A conformal image of the disc, of degree 7

The region is the image of |z| < 1 under f = z + z²/2 + z³/6 + z⁴/8 + z⁵/10 + z⁶/12 + z⁷/28. Bound the lowest eigenvalue λ of the continuum −∇² with a hard wall.

Bounds are rounded outwards (lower ones down, upper ones up). Gaps and percentages come from the printed bounds.

Here f′ = 1 + z + z²/2 + z³/2 + z⁴/2 + z⁵/2 + z⁶/4. As (1 − z)f′ = 1 − z²/2 − z⁶/4 − z⁷/4 has a positive real part, f is close-to-convex and so one-to-one (Kaplan). Pulled back to the disc, with z = r exp(iθ), the problem is −∇²ψ = λ|f′|²ψ. The area is π(1 + 1/2 + 1/12 + 1/16 + 1/20 + 1/24 + 1/112) ≤ 1.74643π, so with j = 2.4048255…, Faber–Krahn gives λ ≥ j²/1.74643 ≥ 3.311. The trial state 1 − r² gives λ ≤ 1/(1/6 + 1/24 + 1/240 + 1/480 + 1/840 + 1/1344 + 1/8064) ≤ 4.616. The torsion function solves −∇²w₁ = |f′|² term by term:

source | term of w₁ | ∫source×w₁/π
1 | (1 − r²)/4 | 641/3584
r² | (1 − r⁴)/16 | 0.06234
r⁴/4 | (1 − r⁶)/144 | 0.00801
r⁶/4 | (1 − r⁸)/256 | 0.00490
r⁸/4 | (1 − r¹⁰)/400 | 0.00331
r¹⁰/4 | (1 − r¹²)/576 | 0.00239
r¹²/16 | (1 − r¹⁴)/3136 | 0.00045
2r × cos θ | (r − r³)/4 × cos θ | 319/5376
r³ × cos θ | (r − r⁵)/24 × cos θ | 0.01526
r⁵/2 × cos θ | (r − r⁷)/96 × cos θ | 0.00467
r⁷/2 × cos θ | (r − r⁹)/160 × cos θ | 0.00316
r⁹/2 × cos θ | (r − r¹¹)/240 × cos θ | 0.00228
r¹¹/4 × cos θ | (r − r¹³)/672 × cos θ | 0.00086
r² × cos 2θ | (r² − r⁴)/12 × cos 2θ | 0.00693
r⁴ × cos 2θ | (r² − r⁶)/32 × cos 2θ | 0.00428
r⁶/2 × cos 2θ | (r² − r⁸)/120 × cos 2θ | 0.00146
r⁸/2 × cos 2θ | (r² − r¹⁰)/192 × cos 2θ | 0.00106
r¹⁰/4 × cos 2θ | (r² − r¹²)/560 × cos 2θ | 0.00040
r³ × cos 3θ | (r³ − r⁵)/16 × cos 3θ | 0.00312
r⁵ × cos 3θ | (r³ − r⁷)/40 × cos 3θ | 0.00212
r⁷/2 × cos 3θ | (r³ − r⁹)/144 × cos 3θ | 0.00077
r⁹/4 × cos 3θ | (r³ − r¹¹)/448 × cos 3θ | 0.00029
r⁴ × cos 4θ | (r⁴ − r⁶)/20 × cos 4θ | 0.00154
r⁶ × cos 4θ | (r⁴ − r⁸)/48 × cos 4θ | 0.00111
r⁸/4 × cos 4θ | (r⁴ − r¹⁰)/336 × cos 4θ | 0.00021
r⁵ × cos 5θ | (r⁵ − r⁷)/24 × cos 5θ | 0.00068
r⁷/2 × cos 5θ | (r⁵ − r⁹)/112 × cos 5θ | 0.00026
r⁶/2 × cos 6θ | (r⁶ − r⁸)/56 × cos 6θ | 0.00008

The last column adds up to m₁ ≤ 0.37013. The disc with the same torsional rigidity πm₁ has a lower level (Kohler-Jobin), so λ ≥ j²/√(8m₁) ≥ 3.3608. Iterate −∇²wₙ₊₁ = |f′|²wₙ exactly, with mₙ = ∫|f′|²wₙ/π and m₀ = area/π. Then wₙ has the energy m₂ₙ₋₁/m₂ₙ, an upper bound, and the variance m₂ₙ₋₂/m₂ₙ − (m₂ₙ₋₁/m₂ₙ)². From below, Payne–Rayner's (∫ψ)² ≥ (4π/λ)∫ψ² gives λ²ⁿ⁺¹ ≥ 4/m₂ₙ, and Temple can use λ₂ ≥ 6.62, twice Faber–Krahn's bound (Krahn–Szegő).

n | m₂ₙ₋₁ | m₂ₙ | variance | Payne–Rayner | Temple | upper | Temple's gap/upper | time so far
1 | 0.3701270 | 0.1051924 | 4.222 | 3.3627 | 2.157 | 3.519 | 39% | 4 ms
2 | 0.03087198 | 0.009108336 | 0.061 | 3.3769 | 3.370 | 3.3895 | 0.58% | 30 ms
3 | 0.002689895 | 0.0007945341 | 0.00214 | 3.3794 | 3.38483 | 3.38550 | 0.020% | 0.1 s

The best mixtures of the first two, three and four iterates put λ in [3.3770, 3.3860], [3.385320, 3.385348] and [3.385345, 3.385346]. Against the last upper bound, Faber–Krahn is 2.2% too low, and Kohler-Jobin 0.73%.